A particle in a polyiamond of 13 triangles

·· ·· ·· ·· ·· ·· ▲A ··
▼B ▲C ▼D ▲E ▼F ▲G ▼H ▲I
·· ▼J ▲K ▼L ▲M ·· ·· ··

These equilateral triangles of side 1 are joined along their common edges. Bound the lowest eigenvalue λ₁ of the continuum −∇² with hard walls. How fast do the bounds converge?

Bounds are rounded outwards (lower ones down, upper ones up), and the tabulated levels μ are rounded down. Gaps and errors come from the printed numbers.

The area is 13√3/4, so Faber–Krahn gives λ₁ ≥ 3.227. Along the three lattice directions, chord lengths ℓ are at most (4, 2, 2) in C, D, E and H; (2, 2, 2) in J, K and L; (4, 2, 1) in B, F, G and I. Each chord costs at least π²/ℓ², |∇ψ|² is 2/3 of the three squared derivatives' sum, and no triangle, listed or not, has a smaller Σ1/ℓ² than the first, so λ₁ ≥ (2π²/3)(1/16 + 1/4 + 1/4) ≥ 3.701.

Crouzeix–Raviart functions are linear on each triangle and match only at edge midpoints. Their lowest level μ obeys μu = 16u − 4s, where s sums u over the other edges of an edge's two triangles. By Collatz–Wielandt, the largest s/u for any positive u on the 13 inner edges bounds μ from below:

edge | u | s | s/u ≤
AH | 9 | 16 + 9 = 25 | 2.778
BC | 28 | 44 + 36 = 80 | 2.858
CD | 44 | 28 + 36 + 62 = 126 | 2.864
CJ | 36 | 28 + 44 + 31 = 103 | 2.862
DE | 62 | 44 + 58 + 76 = 178 | 2.871
EF | 58 | 62 + 76 + 26 = 164 | 2.828
EL | 76 | 62 + 58 + 53 + 45 = 218 | 2.869
FG | 26 | 58 + 16 = 74 | 2.847
GH | 16 | 9 + 26 + 9 = 44 | 2.750
HI | 9 | 9 + 16 = 25 | 2.778
JK | 31 | 36 + 53 = 89 | 2.871
KL | 53 | 76 + 31 + 45 = 152 | 2.868
LM | 45 | 76 + 53 = 129 | 2.867

So μ ≥ 16 − 4×89/31 = 140/31, from DE and JK. Liu's bound 1/λ₁ ≤ 1/μ + (0.1893h)² allows for what such functions miss on triangles of side h. With h = 1 it gives λ₁ ≥ 3.887. From above, take a continuous piecewise linear ψ with these values on the lattice with h = 1/2, where dots lie on the wall:

                             ·
                           ·   ·
 ·   ·   ·   ·   ·   ·   ·   0   ·
   ·   6  13  13   7   2   1   0   ·
     ·  12  19  15   ·   ·   ·   ·   ·
       ·  11  13   7   ·
         ·   ·   ·   ·   ·

With Σψ² = 1497 and Σψψ′ = 3011 over neighbouring pairs, λ₁ ≤ 32(4491 − 3011)/(4491 + 3011) ≤ 6.313. On finer meshes, the same two methods give:

h | edges | μ | lower | upper | gap/upper | time
1/2 | 65 | 5.2534 | 5.017 | 6.302 | 20% | 6 ms
1/4 | 286 | 5.47518 | 5.4088 | 5.8039 | 6.8% | 10 ms
1/8 | 1196 | 5.55164 | 5.5344 | 5.6641 | 2.3% | 20 ms
1/16 | 4888 | 5.579528 | 5.57517 | 5.62090 | 0.81% | 0.1 s (also bounding λ₂ to λ₅)

Given λ₂ ≥ 11.2 from the last mesh, Lehmann–Goerisch with 965 quartic functions narrows this to 5.59759 ≤ λ₁ ≤ 5.59776.

Against λ₁ ≈ 5.59768, halving h divides the lower bound's error by 3.07, 2.98 and 2.81 in turn, and the upper bound's by 3.42, 3.10 and 2.86. The widest corner is 300°, where ψ grows as r^(3/5), so the factor should tend to 2^(6/5) = 2.30 rather than 4.